Bounds on the barrier to linearity of H₂SiOH⁺

H₂SiOH⁺ has a symmetric H₂Si–O unit in the yz plane, with z pointing from Si to O, and H′ turned about z by τ from the +y side. The geometries, and the symmetries whose lowest states are wanted, are (each labelled in its own group):
∠SiOH′ | Si–H | Si–O | O–H′ | ∠HSiO | τ | state | configuration
131° | 1.47 Å | 1.59 Å | 0.97 Å | 117° | 0° | ¹A′ in Cs | 8a′² 9a′² 2a″² 10a′²
160° | 1.47 Å | 1.56 Å | 0.97 Å | 118° | 0° | ¹A′ in Cs | 8a′² 9a′² 2a″² 10a′²
180° | 1.47 Å | 1.56 Å | 0.96 Å | 118° | 0° | ¹A₁ in C₂v | 7a₁² 2b₂² 2b₁² 3b₂²

At each geometry Ĥ is the Coulomb Hamiltonian of 8 electrons (16 more are frozen) in 9 orbitals: the highest occupied orbitals of restricted Hartree–Fock in cc-pVDZ, and the virtual combinations that complete the STO-3G space by largest overlap. Its rounded integrals define a finite-basis problem, not the continuum one. Bound the energy differences, in mEh, from k Lanczos steps on each Hartree–Fock (HF) determinant. Bounds are rounded outwards. Widths are taken from the printed bounds; other table entries, intermediate steps and diagnostics use unrounded values.

As exceptions, Ritz differences, bounds on differences and percentages based on them come from bounds that are already rounded. The percentage after “at least” is rounded down.

Count each spectrum from its own HF energy (−365.277 Eh at 131°), so that the first Lanczos element is a₁ = 0. Later diagonal elements are a_k, and off-diagonal ones b_k. β is the second level rounded down, proved by an untimed Cholesky factorization of the whole matrix with its lowest state lifted. Percentages are the largest uncertified weights of excitations.
∠SiOH′ | HF energy | states | second level | β | largest part of b₁² | b₁ | a₂ | b₂
131° | 0 | 2744 | 83% 2a″ → 3a″ | 318 | 6.9% 8a′ 10a′ → 11a′ 13a′ | 235.62 | 1470.62 | 581.77
160° | 3.93055 | 2744 | 85% 2a″ → 3a″ | 338 | 12% 8a′ 10a′ → 11a′ 13a′ | 227.64 | 1449.38 | 570.65
180° | 5.15596 | 1408 | 87% 2b₁ → 3b₁ | 340 | 13% 7a₁ 3b₂ → 8a₁ 4b₂ | 225.89 | 1443.94 | 567.83

The lowest Ritz value U is an upper bound, and Temple's U − σ²/(β − U) a lower one. Lehmann's, the best from the same moments, is the lowest level after adding the diagonal element that makes β an eigenvalue. Take k = 2. At 131°, U = 1470.62/2 − √(1470.62²/4 + 235.62²) ≈ −36.83, with the residual σ = 581.77×36.83/√(235.62² + 36.83²) = 89.85, so Temple gives −36.83 − 89.85²/354.83 ≈ −59.6. Lehmann's extra element is 318 + 581.77²/(1470.62 − 318 + 235.62²/318) = 573.0, which gives −56.2. At 180°, U = 1443.94/2 − √(1443.94²/4 + 225.89²) ≈ −34.51, with the residual σ = 567.83×34.51/√(225.89² + 34.51²) = 85.75, so Temple gives −34.51 − 85.75²/374.51 ≈ −54.2. Lehmann's extra element is 340 + 567.83²/(1443.94 − 340 + 225.89²/340) = 597.1, which gives −51.2.

To enclose the difference between 180° and 131° (uncertified, 8.090), start from that of the HF energies, add a bound on the first one's correlation energy, and subtract the opposite bound on the second's. The correlation energies shown use Lehmann's bound:
k | ms | correlation, 131° | correlation, 180° | Ritz difference (no bound) | Temple | Lehmann | width/difference
1 | 9 | [−174.6, 0] | [−150.1, 0] | 5.2 | [−145.0, 179.8] | [−145.0, 179.8] | 40
2 | 17 | [−56.2, −36.8] | [−51.2, −34.5] | 7.5 | [−12.3, 30.3] | [−9.3, 26.9] | 4.5
3 | 25 | [−44.9, −40.3] | [−41.5, −37.6] | 7.86 | [2.4, 14.3] | [3.9, 12.5] | 1.1
4 | 34 | [−42.9, −41.2] | [−39.8, −38.3] | 8.06 | [5.4, 11.0] | [6.5, 9.8] | 0.41
6 | 52 | [−42.16, −41.83] | [−39.21, −38.95] | 8.04 | [7.24, 9.05] | [7.77, 8.37] | 0.074
8 | 69 | [−42.076, −42.022] | [−39.138, −39.099] | 8.08 | [7.960, 8.256] | [8.039, 8.133] | 0.012
10 | 87 | [−42.064, −42.054] | [−39.129, −39.122] | 8.09 | [8.065, 8.121] | [8.080, 8.098] | 0.0022

Against the uncertified −42.06 and −39.13, the printed upper bounds at k = 4 are off by 0.86 and 0.83, which cancel to 0.03 in their difference. In the enclosure they add, along with Lehmann's 0.84 and 0.67, to 3.2 before its own rounding. The first row to prove that 180° lies above 131° is k = 3. Correlation within this space raises the difference by at least 56%.

∠SiOH′ | largest weights (uncertified) | correlation, k = 10 | above 131° | kJ/mol | CCSD(T), kJ/mol
131° | 96% RHF | [−42.064, −42.054] | 0 | 0 | 0
160° | 97% RHF | [−39.621, −39.614] | [6.363, 6.381] | [16.70, 16.76] | 15.9
180° | 97% RHF | [−39.129, −39.122] | [8.080, 8.098] | [21.21, 21.27] | 20.4

No other symmetry of the same spin in this space falls below these bounds. So in this model any path from 131° through the 180° geometry climbs at least 21.21 kJ/mol; other paths are not bounded. The last column, uncertified, correlates the valence electrons in all of cc-pVDZ. It puts 180° 4.0% below the middle of its interval.